Consistent marginals for a spin-½ chain with XXZ, ZXX, XZZ and ZZX terms

Each site n ∈ ℤ has a spin ½, with Pauli matrices Xₙ, Yₙ, Zₙ, and

H = Σₙ [XₙXₙ₊₁Zₙ₊₂ + ZₙXₙ₊₁Xₙ₊₂ + XₙZₙ₊₁Zₙ₊₂ + ZₙZₙ₊₁Xₙ₊₂].

Bound the ground-state energy per site, e, by requiring a cluster's density matrix to look translation invariant.

Gaps and percentages come from the printed, rounded numbers, unless stated otherwise.

On sites 1…7, sharing each term equally among its copies gives

K = (1/5) (X₁X₂Z₃ + X₂X₃Z₄ + X₃X₄Z₅ + X₄X₅Z₆ + X₅X₆Z₇ + Z₁X₂X₃ + Z₂X₃X₄ + Z₃X₄X₅ + Z₄X₅X₆ + Z₅X₆X₇ + X₁Z₂Z₃ + X₂Z₃Z₄ + X₃Z₄Z₅ + X₄Z₅Z₆ + X₅Z₆Z₇ + Z₁Z₂X₃ + Z₂Z₃X₄ + Z₃Z₄X₅ + Z₄Z₅X₆ + Z₅Z₆X₇),

whose translates add up to H. The lowest of the 128 levels of K is −1.7957. So e ≥ −1.796 (bounds are verified and rounded outwards). Averaged over translations, the true state has the same reduced density matrix (marginal) on sites 1…6 and on 2…7, and minimizing ⟨K⟩ under that condition raises the bound to −1.695. To see what matters, each row below requires one more operator to have the same mean on all its copies in the cluster. Each was picked for its gain and simplicity, from up to 13 tried at that step. Any last rows that gained almost nothing are left out.

operator | copies' means in the previous optimal density matrix | e ≥ | part of the full gain so far | lost if only this row is dropped (from unrounded values)
YₙYₙ₊₁Yₙ₊₃Yₙ₊₄ | −0.37, −1.00, −0.37 | −1.743 | 52% | 33%
YₙYₙ₊₂ | 0.45, 0.29, 0.16, 0.29, 0.45 | −1.717 | 78% | 25%
YₙYₙ₊₁Yₙ₊₂Yₙ₊₃ | −0.132, −0.100, −0.100, −0.132 | −1.717 | 78% | 0.6%

The multipliers of these conditions add terms that cancel between translates. Rounded, they give the certificate

K′ = 0.2 X₁X₂Z₃ + 0.2 X₂X₃Z₄ + 0.2 X₃X₄Z₅ + 0.2 X₄X₅Z₆ + 0.2 X₅X₆Z₇ + 0.2 Z₁X₂X₃ + 0.2 Z₂X₃X₄ + 0.2 Z₃X₄X₅ + 0.2 Z₄X₅X₆ + 0.2 Z₅X₆X₇ + 0.2 X₁Z₂Z₃ + 0.2 X₂Z₃Z₄ + 0.2 X₃Z₄Z₅ + 0.2 X₄Z₅Z₆ + 0.2 X₅Z₆Z₇ + 0.2 Z₁Z₂X₃ + 0.2 Z₂Z₃X₄ + 0.2 Z₃Z₄X₅ + 0.2 Z₄Z₅X₆ + 0.2 Z₅Z₆X₇ + 0.05 Y₁Y₂Y₄Y₅ − 0.1 Y₂Y₃Y₅Y₆ + 0.05 Y₃Y₄Y₆Y₇ + 0.1 Y₁Y₃ − 0.02 Y₂Y₄ − 0.16 Y₃Y₅ − 0.02 Y₄Y₆ + 0.1 Y₅Y₇ − 0.02 Y₁Y₂Y₃Y₄ + 0.02 Y₂Y₃Y₄Y₅ + 0.02 Y₃Y₄Y₅Y₆ − 0.02 Y₄Y₅Y₆Y₇.

The lowest of the 128 levels of K′ is −1.7185. So e ≥ −1.719. The last row's −1.717 uses the multipliers before rounding, and the full −1.695 uses all the conditions, in separate certificates.

Matrix-product states of bond dimension χ give e ≤ −1.502 (χ = 2), −1.603 (χ = 4), −1.609 (χ = 8) and −1.611 (χ = 16 to 32). The best product state found has −1.414, so the correlation energy is about 0.197. The table's three lower bounds impose no condition, equal means for the terms of H, and equal marginals. The gap from the third to −1.611 is given relative to the correlation energy.

cluster | states | no condition | terms of H | marginals | gap | time
1, 2, 3 | 8 | −2.829 | −2.829 | −2.829 | 618% | 0.01 s
1…4 | 16 | −2 | −2 | −2 | 197% | 0.01 s
1…5 | 32 | −1.886 | −1.886 | −1.886 | 140% | 0.03 s
1…6 | 64 | −1.932 | −1.886 | −1.886 | 140% | 0.1 s
1…7 | 128 | −1.796 | −1.776 | −1.695 | 43% | 3 s

Hence −1.695 ≤ e ≤ −1.611. The lower bound comes from the marginals on sites 1…7, by a separate certificate that is not printed. On sites 1…7, operators outside H close 49% of the gap left at −1.776.

uncertified mean | optimum on 7 spins | trial state
XₙXₙ₊₁Zₙ₊₂ | −0.424 | −0.403
ZₙXₙ₊₁Xₙ₊₂ | −0.424 | −0.403
XₙZₙ₊₁Zₙ₊₂ | −0.424 | −0.403
ZₙZₙ₊₁Xₙ₊₂ | −0.424 | −0.403
YₙYₙ₊₁Yₙ₊₃Yₙ₊₄ | −0.260 | −0.104
YₙYₙ₊₂ | 0.266 | 0.229
YₙYₙ₊₁Yₙ₊₂Yₙ₊₃ | −0.129 | −0.058

The optimum has entropy 2.44 bits on sites 1…7 but 2.66 on 1…6, a drop that no translation-invariant state can have.

With coefficient g on O = ZₙZₙ₊₁Xₙ₊₂, equal marginals within sites 1…6 and freshly optimized trial states with χ ≤ 16 give:

g | e ≥ | e ≤ | product state | gap | ⟨O⟩ at the optimum | in the trial state
0.25 | −1.541 | −1.327 | −1.155 | 124% | −0.448 | −0.346
0.5 | −1.654 | −1.416 | −1.240 | 135% | −0.457 | −0.371
1 | −1.886 | −1.611 | −1.414 | 140% | −0.471 | −0.403
1.5 | −2.124 | −1.817 | −1.593 | 137% | −0.481 | −0.422
2 | −2.367 | −2.032 | −1.775 | 130% | −0.488 | −0.436